Is there a gap in a four-state chain with the moves 03 ↔ 12 ↔ 30 and 13 ↔ 22 ↔ 31?

Each site of an infinite chain has the states |0⟩, |1⟩, |2⟩, |3⟩, and H = Σhᵢ, where hᵢ acts on 2 consecutive sites as P₁ + P₂, with orthogonal projectors on
P₁: 2|03⟩ − |12⟩ + |30⟩
P₂: 3|13⟩ − |22⟩ + |31⟩
Bound Δ, the infimum of the positive spectrum over all finite defects and domain walls between zero-energy states.

All bounds are rounded outwards (lower ones down, upper ones up). The percentage width comes from the printed bounds, as does the percentage after “at least”, which is rounded down.

The moves conserve the count N(1) + 2N(2) + 3N(3). Up to period 3, the repeating patterns on which no term acts are 0, 1, 3, 01, 02, 23, 001, 002, 011, 021 and 233.

Upper bounds. H maps a finite defect in such patterns only to other shapes and positions of it, and any positive level among these is at least Δ (z is the Bloch phase per step, tried at ±1). A search of hundreds of defects for low levels gave these examples:
- …333 1 333… and …333 22 333… form a closed class, which travels in steps of 1. On it 11H = [[10+3z+3z⁻¹,−1−3z⁻¹], [−1−3z,1]]. At z = −1 there is 1 zero mode, and the next level is 5/11.
- …000 3 000… and …000 12 000… form a closed class, which travels in steps of 1. On it 6H = [[5+2z+2z⁻¹,−2−z⁻¹], [−2−z,1]]. At z = −1 there is 1 zero mode, and the next level is 1/3.
- …333 0 333… reaches more than 1000 shapes. Keeping 3, 10, 40, 200, 1000 of them, always adding the narrowest neighbour (widths up to 3, 4, 12, 52, 252), and minimizing ⟨H²⟩/⟨H⟩, which ignores zero modes, gives Δ ≤ 0.3075, 0.3060, 0.3057, 0.3057, 0.3057, the last at z = −1.

On 3 sites, h₁+h₂ splits the strings on which it acts into connected classes. Those with the lowest nonzero levels are:
003 012 030 120 300: [[4,−2,2,0,0], [−2,1,−1,0,0], [2,−1,5,−2,2], [0,0,−2,1,−1], [0,0,2,−1,1]]/6, eigenvalues 0 (×3), 2/3, 4/3
032 113 122 131 221 302 311: [[44,0,−22,0,0,22,0], [0,54,−18,18,0,0,0], [−22,−18,17,−6,0,−11,0], [0,18,−6,60,−18,0,18], [0,0,0,−18,6,0,−6], [22,0,−11,0,0,11,0], [0,0,0,18,−6,0,6]]/66, characteristic polynomial x⁴(x − 1)(726x² − 1452x + 661), eigenvalues 0 (×4), (66 − √390)/66, 1, (66 + √390)/66
the 9 strings connected to 033: characteristic polynomial x⁵(2178x⁴ − 8712x³ + 12775x² − 8126x + 1887), eigenvalues 0 (×5), 0.643, 0.915, 1.08, 1.36
103 112 130 220 310: [[44,−22,22,0,0], [−22,11,−11,0,0], [22,−11,65,−18,18], [0,0,−18,6,−6], [0,0,18,−6,6]]/66, characteristic polynomial x³(22x² − 44x + 19), eigenvalues 0 (×3), (22 − √66)/22, (22 + √66)/22
133 223 313 322 331: [[9,−3,3,0,0], [−3,1,−1,0,0], [3,−1,10,−3,3], [0,0,−3,1,−1], [0,0,3,−1,1]]/11, eigenvalues 0 (×3), 8/11, 14/11

A short certificate, checked exactly, is M = {h₁,h₂} + ΣᵢΣ_P aᵢ(P) Pᵢ ≥ 0, where h = ΣP:
projector | a₁, a₂ | 1 − Σa
P₁ | 0.35, 0.36 | 0.29
P₂ | 0.5, 0.21 | 0.29
The anticommutators have total weight 1 at distance 1, as in H², and farther terms commute and have products ≥ 0. So the translates of M add up to at most H² − 0.29H, and Δ ≥ 0.29.

Lower bounds. Let εₘ be the least nonzero level of m consecutive terms with open ends. Terms more than 1 apart commute, so their products are ≥ 0, and ‖h‖ ≤ 1. Squaring the block and adding its translates, as Knabe did, then gives Δ ≥ (mεₘ − 1)/(m − 1). Gosset and Mozgunov's weights j(m + 1 − j) on the terms give (25/18)(ε₃ − 3/10) at m = 3. More flexibly, a semidefinite program makes Σᵢⱼhᵢhⱼ/(m − |i − j|) − γΣhᵢ/m + Y⊗1 − 1⊗Y ≥ 0 on the block, where Y acts on the excited states of m − 1 terms, within each class of strings that they connect. Over all translates Y cancels and only distant products are missing, so H² ≥ γH and Δ ≥ γ.
m | largest matrix | εₘ ≥ | in the class of | Knabe | Gosset–Mozgunov | unknowns in Y | γ | seconds
2 | 9 | 0.6307 | 103 | 0.2614 | 0.2614 | 2 | 0.3007 | 0.02
3 | 35 | 0.5007 | 0333 | 0.251 | 0.278 | 29 | 0.3034 | 0.08
4 | 140 | 0.4317 | 03333 | 0.242 | 0.275 | 494 | 0.3043 | 0.5

What mattered at m = 4. Each version of that inequality is limited by a worst block state (uncertified), whose products at distance 0, 1, … add up to about the best γ, in units of its energy. With Y = 0 it has 14, 36, 36, 14% of its energy on successive terms, whereas Y forces equal shares.
version | % of its energy in the leading parts of h | products by distance | γ
Y = 0 | P₁: 92, P₂: 8 | 1.000, −0.758, ≈0, ≈0 | 0.242
no products beyond distance 1 | P₁: 93, P₂: 7 | 1.000, −0.696 | 0.3043
full | P₁: 93, P₂: 7 | 1.000, −0.696, ≈0, ≈0 | 0.3043

So 0.3043 ≤ Δ ≤ 0.3057, a width of 0.46% of the upper bound. The level ε₄ exceeds Δ by at least 41%.